Barta's bound for the XY model on a 14-site fragment of the square lattice

For 14 spins 1/2, H = Σ (SᵢˣSⱼˣ + SᵢʸSⱼʸ) over 19 bonds: 1–2, 2–3, 2–5, 3–4, 3–6, 4–7, 5–6, 5–8, 6–7, 6–9, 7–10, 8–9, 8–12, 9–10, 9–13, 10–14, 11–12, 12–13, 13–14. Bound the lowest energy E with total Sᶻ = 0, and the step from E to the lowest energy with Sᶻ = 1.

Bounds are rounded outwards (lower ones down, upper ones up) unless marked “about”, and the stars' minima are rounded down. Errors and the step's range come from the printed bounds.

Rotating the sublattice {1,3,5,7,9,12,14} by π about z (Marshall) makes every exchange element −1/2, so E ≥ min Hψ/ψ for any ψ > 0 on the 3432 configurations with 7 spins down. If a counts antiparallel bonds, ψ = 1 has Hψ/ψ = −0.5a. As a is at most 19 and averages 19×2×7×7/(14×13) = 133/13, −9.5 ≤ E ≤ −5.115.

Take ψ = tᵃ with t = 1.11. Exchanging an antiparallel bond's spins adds −½t^(the change in a) to the diagonal energy. The worst configuration at each a:
a | configurations | down spins of the worst | Hψ/ψ
19 | 2 | {2,4,6,8,10,11,13} | −½(2t⁻² + 4t⁻³ + 6t⁻⁴ + 6t⁻⁵ + t⁻⁶) ≥ −6.298
17 | 6 | {1,4,6,8,10,11,13} | −½(t² + t⁻¹ + 2t⁻² + 5t⁻³ + 3t⁻⁴ + 4t⁻⁵ + t⁻⁶) ≥ −6.149
16 | 16 | {1,3,5,7,9,11,13} | −½(t + 2 + 2t⁻¹ + 3t⁻² + 2t⁻³ + 3t⁻⁴ + 3t⁻⁵) ≥ −6.283
15 | 60 | {1,4,5,6,10,12,13} | −½(5 + 4t⁻¹ + t⁻² + 4t⁻³ + t⁻⁴) ≥ −6.500
14 | 120 | {2,3,7,8,9,11,13} | −½(2t + 4 + 2t⁻¹ + 4t⁻² + 2t⁻³) ≥ −6.366
13 | 206 | {2,4,5,9,10,11,13} | −½(t² + 2t + 6 + 4t⁻¹) ≥ −6.528
12 | 464 | {1,4,5,6,9,11,13} | −½(t³ + 4t + 5 + 2t⁻¹) ≥ −6.305
11 | 648 | {1,3,4,8,9,10,12} | −½(t⁴ + t² + 4t + 5) ≥ −6.096
10 | 632 | {1,4,5,7,8,10,12} | −½(3t³ + t² + 3t + 3) ≥ −5.833
9 | 630 | {1,4,7,8,9,10,12} | −½(t⁴ + 3t³ + 2t² + t + 2) ≥ −5.598
8 | 368 | {1,4,7,8,10,11,12} | −½(t⁵ + t⁴ + t³ + 2t² + 3t) ≥ −5.183
7 | 176 | {1,5…10} | −½(2t⁵ + t⁴ + 2t³ + t² + 1) ≥ −4.928
6 | 80 | {4…10} | −½(t⁵ + 2t⁴ + 2t³ + t) ≥ −4.284
5 | 22 | {2…7,11} | −½(t⁶ + 2t⁴ + 2t²) ≥ −3.686
3 | 2 | {1…7} | −½(t⁶ + 2t⁴) ≥ −2.454
So E ≥ −6.528. Raising t worsens the row a = 13, and lowering it a = 15. Numerically, those values of a hold 13% and 7.5% of the true state's weight.

For comparison, a star of d bonds with Sᶻ = m has its lowest level at −Δ/4 − ½√((d+1)²/4 + (Δ² − 1)m²) if |m| ≤ (d − 1)/2, where Δ = 0 is the zz coupling. Its polarized states, at Δd/4, lie higher. H is the sum of the stars of 1, 2, 3 and 4 bonds around {1,3,5,7,9,12,14}, with the minima −2/4, −½√(1.5² − 1×0.5²), −4/4 and −½√(2.5² − 1×0.5²), so E ≥ −0.5 − 0.708 − 4×1 − 1.225 = −6.433.

The eigenvector certifies −5.61844 ≤ E ≤ −5.61843. Barta's and Rayleigh's bounds, each optimized, with parameters counted after symmetry and errors relative to that upper end:
  tᵃ (1 parameter): −6.527 (16%) and −5.487 (2.3%)
  a factor per bond (11 parameters, 0.1 s): −6.156 (9.6%) and −5.543 (1.3%)
  + pairs at distance 2 (24 parameters, 0.2 s): −5.877 (4.6%) and −5.601 (0.31%)
  + all pairs (42 parameters, 0.4 s): −5.763 (2.6%) and −5.6128 (0.10%)
Rayleigh's best t is about 1.180, and at its unrounded value Barta's bound is about −6.57.

With 6 spins down, such functions give [−5.647, −5.5038]. So by them alone the step lies between −5.647 + 5.6128 = −0.0342 and −5.5038 + 5.763 = 0.2592, which doesn't even show its sign. That sector's eigenvector certifies [−5.50830, −5.50829], and the two eigenvectors narrow the difference to [0.11013, 0.11015].